Two-dimensional H in a strip of width 0.8: a moment bootstrap for the energy, and which identities to add

An electron moves in the xz plane at distance r from a nucleus of charge 1 fixed at the origin. A hard wall confines it to −0.4 ≤ z ≤ 0.4. E is the ground-state energy. In atomic units
  H = −∇²/2 + V, with V = −1/r.
A large variational calculation gives E ≈ 2.90708 (computed). The task is to prove a lower bound without a basis set.

The configurations are |z| ≤ r with −0.4 ≤ z ≤ 0.4. The lowest state is unique and has no nodes, so it is a function of r and z that is even in z. With Δ = ∇²,
  |∇r|² = 1, |∇z|² = 1, ∇r·∇z = z/r, Δr = 1/r, Δz = 0.

Let ψ be the lowest state, ⟨X⟩ the mean of X with weight |ψ|², and g = ∇ ln ψ. For any function f, ⟨f(H − E)⟩ = 0, which after integrating by parts reads
  ⟨f|g|²/2 + f(V − E) − Δf/4⟩ = 0.
For any vector field Y, integrating by parts gives
  ⟨Y·g + div Y/2⟩ = 0,
where div(h∇v) = ∇h·∇v + hΔv. Here Y and ∇f must stay bounded near the charges, have no jumps, and grow at most like a power, so that no boundary term is left. The bootstrap keeps a few of these identities, forgets that they come from a wave function, and allows any probability distribution of the configuration and of g that satisfies them. The bound is the lowest energy of any allowed distribution. An identity that this distribution already satisfies can't improve it alone. One that it violates may not either, if other distributions tie with it. To prove a bound, add the identities with multipliers, so that f and Y become sums. Completing the square in g gives
  ⟨f(V − E) − Δf/4 + div Y/2 − |Y|²/(2f)⟩ ≤ 0, provided that f ≥ 0.
So if the function in these brackets is nowhere negative with E₀ in place of E, then (E − E₀)⟨f⟩ ≥ 0, and E ≥ E₀. “Proved” means that this was verified rigorously for all configurations by Bernstein subdivision. Proved bounds are rounded down, and the gaps and their percentages come from the bounds and E as printed. Limits are for ε → 0⁺, and a vanishing probability can still add to a mean that is large there. The distributions are rounded, so they meet even the kept identities only to within about 3% of their terms.

Each round scans a list of 16 simple identities for single additions, taking each f with its matching Y. It also looks for groups, by adding all the identities up to some degree and, if they gain, dropping the least useful in turn. It sets aside additions that gain too little, are numerically doubtful, or would bring more than 6 new identities or 17 in all. Of the rest it keeps the one with the largest estimate of ln(old gap/new gap)/(n + 1), even if another has a better bound. Here n is the number of identities added, and the gap is to the computed E. Any other additions shown are picked afterwards, and only if their bounds are worse and don't nearly tie. The tests on the distributions also come afterwards, and play no part in the choice.

Start with (1) and (2):
  (1) f = 1: ⟨|g|²⟩/2 − ⟨1/r⟩ − E = 0.
  (2) Y = ∇r: ⟨∇r·g⟩ + ⟨1/r⟩/2 = 0.
With f = 1 and Y = 2∇r, E ≥ −2 is proved, which leaves a gap of 4.9 to the computed E.
The allowed distribution with the lowest energy is about this one (computed), which no wave function has:
  probability 0.6 at r = 0.2, z = 0 (at 90° to +z), with g = −2∇r
  probability 0.4 at r = 0.4, z = 0.2 (at 60° to +z), with g = −2∇r

Round 1. Some of the candidate identities, tested on this distribution with E = −2:
  (3) Y = z∇z: ⟨z∇z·g⟩ + 1/2 = 0.
    Here the left side is −0.080 + 0.500 ≈ 0.420.
  (4) f = z²: ⟨z²|g|²⟩/2 − 1/2 − ⟨z²/r⟩ − E⟨z²⟩ = 0.
    Here the left side is 0.032 − 0.500 − 0.040 + 0.032 ≈ −0.476.
  (5) Y = z²∇r: ⟨z²∇r·g⟩ + 3⟨z²/r⟩/2 = 0.
    Here the left side is −0.0320 + 0.0600 ≈ 0.0280.
  (6) f = r²: ⟨r²|g|²⟩/2 − 1 − ⟨r⟩ − E⟨r²⟩ = 0.
    Here the left side is 0.18 − 1.00 − 0.28 + 0.18 ≈ −0.92.
  (7) Y = r²∇r: ⟨r²∇r·g⟩ + 3⟨r⟩/2 = 0.
    Here the left side is −0.176 + 0.420 ≈ 0.244.
  (8) f = r: ⟨r|g|²⟩/2 − ⟨1/r⟩/4 − 1 − E⟨r⟩ = 0.
    Here the left side is 0.56 − 1.00 − 1.00 + 0.56 ≈ −0.88.
  (9) Y = r∇r: ⟨r∇r·g⟩ + 1 = 0.
    Here the left side is −0.56 + 1.00 ≈ 0.44.
  (10) Y = rz∇z: ⟨rz∇z·g⟩ + ⟨r⟩/2 + ⟨z²/r⟩/2 = 0.
    Here the left side is −0.032 + 0.140 + 0.020 ≈ 0.128.
Adding identities to those kept so far would give (computed):
  (3): no gain (meaning under about 1% of what is left to gain)
  (6) and (7): no gain
  (8) and (9): no gain
  (5): no gain
  (3), (4), (5), (6) and (10): E ≥ −0.5
Keep (3), (4), (5), (6) and (10). Leaving one of them out would give, for example (computed):
  (3), (4), (5) and (6) alone: E ≥ −1.7
  (3), (4), (6) and (10) alone: E ≥ −1.5
With f = 1 + 0.3r² − 6.2z² and Y = (2.06 − 10z²)∇r + (6.5rz − 3.6z)∇z, E ≥ −0.7 is proved, which leaves a gap of 3.6.

Round 2. Some of the candidate identities:
  (11) Y = rz²∇r: ⟨rz²∇r·g⟩ + 2⟨z²⟩ = 0.
  (12) f = rz²: ⟨rz²|g|²⟩/2 − ⟨r⟩/2 − 5⟨z²/r⟩/4 − ⟨z²⟩ − E⟨rz²⟩ = 0.
Adding identities to those kept so far would give (computed):
  (8) and (9): no gain
  (9): no gain
  (11) and (12): E ≥ 0.0
  (8), (9), (11) and (12): E ≥ 0.4
Keep (8), (9), (11) and (12). Leaving one of them out would give, for example (computed):
  (8), (9) and (11) alone: E ≥ −0.4
  (8), (9) and (12) alone: E ≥ 0.0
With f = 1 + 3.4r − 6.5z² − 20rz² and Y = (3.73 + 8r − 24z² − 40rz²)∇r + (2rz − 2z)∇z, E ≥ 0.3 is proved, which leaves a gap of 2.6.
One more round was tried, but did not end in a better proved bound.

With 11 identities, the gap is 53% of the first one.